Weighted clusters for a compass-type model on a bond-depleted face-centred cubic lattice, K = (−1, −0.3)

Spins 1/2 with Pauli matrices σ = (X, Y, Z) sit on an infinite face-centred cubic lattice with 1/2 of its bonds removed. Its 3D cell has four sites (A, B1 to B3), and B2(0,−1,−1) is B2 shifted by (0,−1,−1) cells. Each cell's twelve bonds form two symmetry classes:
class 1, K₁ = −1: x-bonds A–B1, A–B2(0,−1,−1), A–B3; z-bonds A–B1(1,−1,0), A–B2, A–B3(−1,0,−1) (making sheets)
class 2, K₂ = −0.3: y-bonds A–B1(1,0,0), A–B1(0,−1,0), A–B2(0,−1,0), A–B2(0,0,−1), A–B3(−1,0,0), A–B3(0,0,−1) (making separate nets)
H = Σ K σᵞᵢσᵞⱼ counts each bond once. Here γ is the bond's own axis. Bound the ground-state energy per site, e.

Bounds are rounded outwards (lower ones down, upper ones up). Unless stated otherwise, gaps and percentages come from the printed numbers.

Let k₁, k₂ be the means of ⟨σᵞσᵞ⟩ over each class. Then e = −1.5 k₁ − 0.45 k₂. A symmetry that permutes the bonds' axes permutes X, Y and Z with them, by a rotation that includes time reversal if the permutation is odd. A site's half of its bonds splits by axis into anticommuting sums, with norms (1.5, 0.9, 1.5) at A and (0.5, 0.3, 0.5) at B1. Their squares add, so e ≥ −(1/4)√(1.5² + 0.9² + 1.5²) − (3/4)√(0.5² + 0.3² + 0.5²) ≥ −1.1522.

Any state bounds e from above. These repeat a unit along the given cell vectors, perhaps with commuting or disjoint gates on top, so that interval arithmetic can evaluate them on the infinite lattice.
optimized unit | repeated by | e ≤
four unentangled spins | (1,0,0) (0,1,0) (0,0,1) | −0.75 + 10⁻⁶
four spins with 12 commuting gates exp(−iθSᶻSᶻ), one a bond, in local axes | (1,0,0) (0,1,0) (0,0,1) | −0.8614
one 16-site cluster | (1,1,1) (1,1,−1) (1,−1,1) | −0.8460
one 16-site cluster joined by four 4-site gates | (1,1,1) (1,−1,−1) (0,1,−1) | −0.8575

For Anderson's cluster bound, spread one cell's total couplings, −6 for k₁ and −1.8 for k₂, over the matching terms in a cluster, to make an operator W. Averaged over its symmetry copies, ⟨W⟩ = 4e in the ground state, so e ≥ λ/4 for its lowest eigenvalue λ. The weights can be tuned, and other terms added with weights that cancel over equivalent places, since neither changes that average. These are five of 35 clusters tried with tuned weights, each the best trade-off of bound and simplicity in its size range, except IV, picked as a weaker contrast:
I, a square with two of its 22 neighbours: A, B1, A(0,1,0), B2, B1(1,0,0), B2(0,0,−1)
II, a class-2 bond with six of its 14 neighbours: A, B1(1,0,0), B2(0,0,−1), B3(0,0,−1), A(1,0,0), A(0,1,0), B2, B3
III, a class-2 bond with eight of its 14 neighbours: A, B1(1,0,0), B2(0,0,−1), B3(0,0,−1), A(1,0,0), A(0,1,0), B2, B3, B1, B1(1,−1,0)
IV, a class-1 hexagon with four of its 34 neighbours and one further site: A, B1, A(−1,1,0), B3(−1,1,0), A(0,1,1), B2, A(0,1,0), B1(0,0,1), B2(−1,0,0), B3(−1,0,0), A(−1,0,1)
V, A with six of its twelve neighbours and six further sites: A, B1, B2, B3, B1(1,−1,0), B2(0,−1,−1), B3(−1,0,−1), A(1,0,0), A(−1,0,0), A(0,1,0), A(0,−1,0), A(0,0,1), A(0,0,−1)

The table has certified lower bounds on e, with the number of free weights in brackets. The gap is from a row's best bound to the best trial state's energy, relative to that energy's magnitude, 0.8614.
cluster | sites | bonds by class | equal weights | tuned weights | added pair terms | added four-site terms | gap | seconds
I | 6 | 4+4 | −1.1189 | none free | −1.1189 (1) | none free | 30% | 0.2
II | 8 | 6+5 | −1.1002 | −1.0839 (4) | −1.0804 (20) | not run | 25% | 0.4
III | 10 | 8+7 | −1.0775 | −1.0569 (6) | −1.0550 (38) | not run | 22% | 1
IV | 11 | 6+9 | −1.1985 | −1.1052 (2) | −1.1038 (8) | not run | 28% | 3
V | 13 | 6+12 | −1.1961 | none free | −1.1961 (2) | not run | 39% | 6
On III, tuned weights close 9.5% of the gap from −1.0775 and added pair terms 0.88%. The 10 sites of III beat the 13 of V by 0.1411.

Number the sites of III from 1 to 10. Each row's terms share its weight evenly.
for | terms | equal weight | mean in a ground state of that W | tuned weight
k₁ | 1–7, 1–8 | −1.5 | 0.682 | −0.8
k₁ | 1–9, 1–10 | −1.5 | 0.682 | −0.8
k₁ | 2–5, 2–6 | −1.5 | 0.560 | −2.9
k₁ | 3–6, 4–5 | −1.5 | 0.749 | −1.5
k₂ | 1–2 | −9/35 | 0.113 | −0.5
k₂ | 1–3, 1–4 | −18/35 | 0.122 | −0.4
k₂ | 5–8, 6–7 | −18/35 | 0.203 | −0.5
k₂ | 5–10, 6–9 | −18/35 | 0.203 | −0.4
Equal weights let k₁ be 0.560 on 2–5 but 0.749 on the equivalent 3–6. Tuning gives these two terms the weights −1.5 and −0.75, and both means become 0.639 in a mixture of the tuned W's lowest states. With these rounded weights, interval Cholesky factorization proves W ≥ −4.2287, so e ≥ −1.0572. The table's −1.0569 comes from a separate certificate, with the weights tuned to seven decimals.

That optimum still tells apart operators that the lattice makes equivalent. Added terms equalize the sets (a) and (b) in turn, each the best of up to four tried, using eight of the 32 further free weights.
set | added terms | mean just before its turn | weight
(a) | Y₂Y₃, Y₂Y₄ | 0.107 | −0.109
(a) | Y₃Y₄ | 0.182 | 0.033
(a) | Y₇Y₈ | 0.001 | −0.024
(a) | Y₇Y₉, Y₈Y₁₀ | 0.203 | 0.1
(b) | X₂X₃, Z₂Z₄ | −0.001 | 0
(b) | X₂X₄, Z₂Z₃ | −0.002 | 0.001
(b) | X₃X₄, Z₃Z₄ | 0.309 | 0.008
(b) | X₇X₈, Z₇Z₈ | −0.0002 | −0.006
(b) | X₇X₉, Z₈Z₁₀ | −0.0002 | 0.001
(b) | X₈X₁₀, Z₇Z₉ | −0.0002 | −0.004
The eight earlier weights are now −0.636, −0.594, −3.114, −1.656, −0.407, −0.35, −0.523, −0.52. With this rounding, W ≥ −4.2206, so e ≥ −1.0552, a gain of 0.002. With unrounded weights, the two steps bring 81% and 19% of the gain. The table's −1.0550 comes from a separate certificate, with all 38 free weights tuned to seven decimals.

The best lower bound is the table's entry for III with added pair terms, whose certificate isn't printed. So −1.0550 ≤ e ≤ −0.8614, which is 0.1114 to 0.3050 below the unentangled state's −0.75. Diagonalizing 16 sites with periods (1,1,1) (1,1,−1) (1,−1,1) gives an uncertified −0.8974.
uncertified mean | optimum of cluster III | best trial state | difference × coefficient in e
k₁ | 0.6384 | 0.5555 | 0.1244
k₂ | 0.2161 | 0.0625 | 0.0691
The last column adds up to 0.1935, which differs from cluster III's gap of 0.1936 owing to rounding.

Retuning cluster III, without added terms, at other values of K₂ gives these bounds, beside its uncertified means:
K₂ | e ≥ | k₁ | k₂
−0.9 | −1.5413 | 0.29 | 0.82
−0.7 | −1.3130 | 0.40 | 0.68
−0.5 | −1.1464 | 0.56 | 0.41
−0.1 | −1.0087 | 0.66 | 0.10
0.1 | −1.0087 | 0.66 | −0.10
0.5 | −1.1464 | 0.56 | −0.41
Used as a trial state at another K₂, the original ground state has energy e + (1.5 k₂)(K₂ + 0.3), which can't be below that row's bound. Since e ≤ −0.8614, K₂ = 0.5 gives k₂ ≥ (−1.1464 + 0.8614)/1.2 ≥ −0.238 and K₂ = −0.7 gives k₂ ≤ (−1.3130 + 0.8614)/(−0.6) ≤ 0.753.